Sums of squares for the gap of an anisotropic spin-½ ladder with an exact ground state

On an infinite chain with the rung singlet |s⟩ and the rung triplets |+⟩, |0⟩, |−⟩, Ω has amplitudes ⋯A(s₁)A(s₂)⋯, where
A(s) = [[5,0], [0,5]]
A(+) = [[0,2], [0,0]]
A(0) = [[3,0], [0,−3]]
A(−) = [[0,0], [−1,0]]
In H = Σhᵢ, each h = P₁ + P₂ + P₃ + 3P₄ + P₅ acts on 2 adjacent sites. The P's project on the spans of these orthogonal vectors (squared norms in brackets):
P₁: φ₁ = |++⟩ (1)
P₂: φ₂ = |−−⟩ (1)
P₃: φ₃ = |s0⟩ − |0s⟩ (2); φ₄ = |ss⟩ − |+−⟩ − 3|00⟩ − |−+⟩ (12); φ₅ = 2|ss⟩ + 7|+−⟩ − 4|00⟩ + 7|−+⟩ (118); φ₆ = |s0⟩ + 15|+−⟩ + |0s⟩ − 15|−+⟩ (452)
P₄: φ₇ = |s+⟩ − |+s⟩ (2); φ₈ = |+0⟩ + |0+⟩ (2); φ₉ = 3|s+⟩ + 3|+s⟩ + 5|+0⟩ − 5|0+⟩ (68)
P₅: φ₁₀ = |s−⟩ − |−s⟩ (2); φ₁₁ = |0−⟩ + |−0⟩ (2); φ₁₂ = 3|s−⟩ + 5|0−⟩ + 3|−s⟩ − 5|−0⟩ (68)
Bound the bulk gap Δ.

All bounds are rounded outwards (lower ones down, upper ones up). The percentage width comes from the printed bounds, as does the factor after “at least”, which is rounded down.

The entries of A(s₁)A(s₂) give the 2-site states that occur in Ω:
(1,1): 25|ss⟩ + 15|s0⟩ − 2|+−⟩ + 15|0s⟩ + 9|00⟩
(1,2): 10|s+⟩ + 10|+s⟩ − 6|+0⟩ + 6|0+⟩
(2,1): −5|s−⟩ + 3|0−⟩ − 5|−s⟩ − 3|−0⟩
(2,2): 25|ss⟩ − 15|s0⟩ − 15|0s⟩ + 9|00⟩ − 2|−+⟩
They span 4 of 16 dimensions. Products of length 1 span all 2×2 matrices and 2 sites have exactly 4 zero-energy states. So on any longer stretch those differ only by their end indices, and Ω is the infinite chain's only one.

The transfer map E(X) = ΣA(s)XA(s)ᵀ is [[34,4], [1,34]] on X₁₁,X₂₂ and 16 on X₁₂ (likewise transposed). From (x − 16)²(x − 32)(x − 36) = 0 its top eigenvalue is λ = 36, with left eigenvector L = diag(1, 2) and right R = diag(2, 1). The next in modulus is 32, so the correlation length is 8.49.

Upper bound. Superpose, with phases zˣ = e^(ikx), the states in which site x has B in place of A, where B(s) = 3e₁₁, B(+) = e₁₂, B(0) = 2e₁₁, B(−) = 0 in matrix units eᵢⱼ. A term of H feels only the copies with B under it, and each φ with N ≠ 0 contributes:
φ | N = ⟨φ|BA + zAB⟩ | weight × tr(N†LNR)/‖φ‖²
φ₃ | (−1+z)e₁₁ | 2 − 2 cos k
φ₄ | (−2−3z)e₁₁ + ze₂₂ | 7/3 + 2 cos k
φ₅ | (−1+6z)e₁₁ − 7ze₂₂ | 86/59 − (12/59) cos k
φ₆ | (4+19z)e₁₁ + 15ze₂₂ | 301/113 + (76/113) cos k
φ₇ | (1+5z)e₁₂ | 39 + 15 cos k
φ₈ | (1+3z)e₁₂ | 15 + 9 cos k
φ₉ | −2e₁₂ | 3/17
φ₁₀ | 3ze₂₁ | 18
φ₁₁ | −2ze₂₁ | 8
φ₁₂ | ze₂₁ | 1/17
The sum 88.69 + 24.47 cos k, over λ²tr(LR) = 5184, is the energy per site: 0.02183 at k = 0. Less their component 11/36 along Ω, copies 0,1,2,3 sites apart overlap by 61/648, 55/648, 55/729, 440/6561, and the Fourier sum of all overlaps is the squared norm per site, 1051/648. So Δ ≤ 0.0135. The single mode Σₓe^(ikx)(Oₓ − ⟨O⟩)Ω with O = |s⟩⟨0| and k = 0 gives 0.0408. Optimizing B on 1, 2, 3, 4 sites (12, 48, 192, 768 parameters, 4 s) gives Δ ≤ 0.0131, 0.0129, 0.0128, 0.0128 at k = 0.

Lower bounds. Let εₘ be the least nonzero level of m consecutive terms with open ends. Terms more than 1 apart commute, so their products are ≥ 0, and ‖h‖ ≤ 3. Squaring the block and adding its translates, as Knabe did, then gives Δ ≥ (mεₘ − 3)/(m − 1), which no length below makes positive. More flexibly, a semidefinite program makes Σᵢⱼhᵢhⱼ/(m − |i − j|) − γΣhᵢ/m + Y⊗1 − 1⊗Y ≥ 0 on the block, where Y acts on the excited states of m − 1 terms, within each class of strings that they connect. Over all translates Y cancels and only distant products are missing, so H² ≥ γH and Δ ≥ γ.
m | largest matrix | εₘ ≥ | unknowns in Y | γ | seconds
2 | 20 | 0.5034 | 24 | 0.00746 | 0.05
3 | 70 | 0.2982 | 425 | 0.00941 | 0.4
4 | 252 | 0.1976 | 6312 | 0.0104 | 57

What mattered at m = 3. Each version of that inequality is limited by a worst block state (uncertified), whose products at distance 0, 1, … add up to about the best γ, in units of its energy. With Y = 0 it has 25, 50, 25% of its energy on successive terms, whereas Y forces equal shares.
version | % of its energy in the leading parts of h | products by distance | γ
Y = 0 | P₄: 99, the rest: 1 | 2.989, −3.158, 0.001 | none
no products beyond distance 1 | P₃: 67, P₄: 25, P₅: 8 | 1.4991, −1.4911 | 0.00797
full | P₃: 67, P₄: 25, P₅: 8 | 1.5010, −1.4929, 0.0012 | 0.00941
The best trial state puts ≈0, ≈0, 12, 66, 22% of its energy in P₁, P₂, P₃, P₄, P₅.

So 0.0104 ≤ Δ ≤ 0.0128, a width of 19% of the upper bound. The level ε₄ exceeds Δ by a factor of at least 15. A ring of 7 sites has gap 0.0108 (uncertified).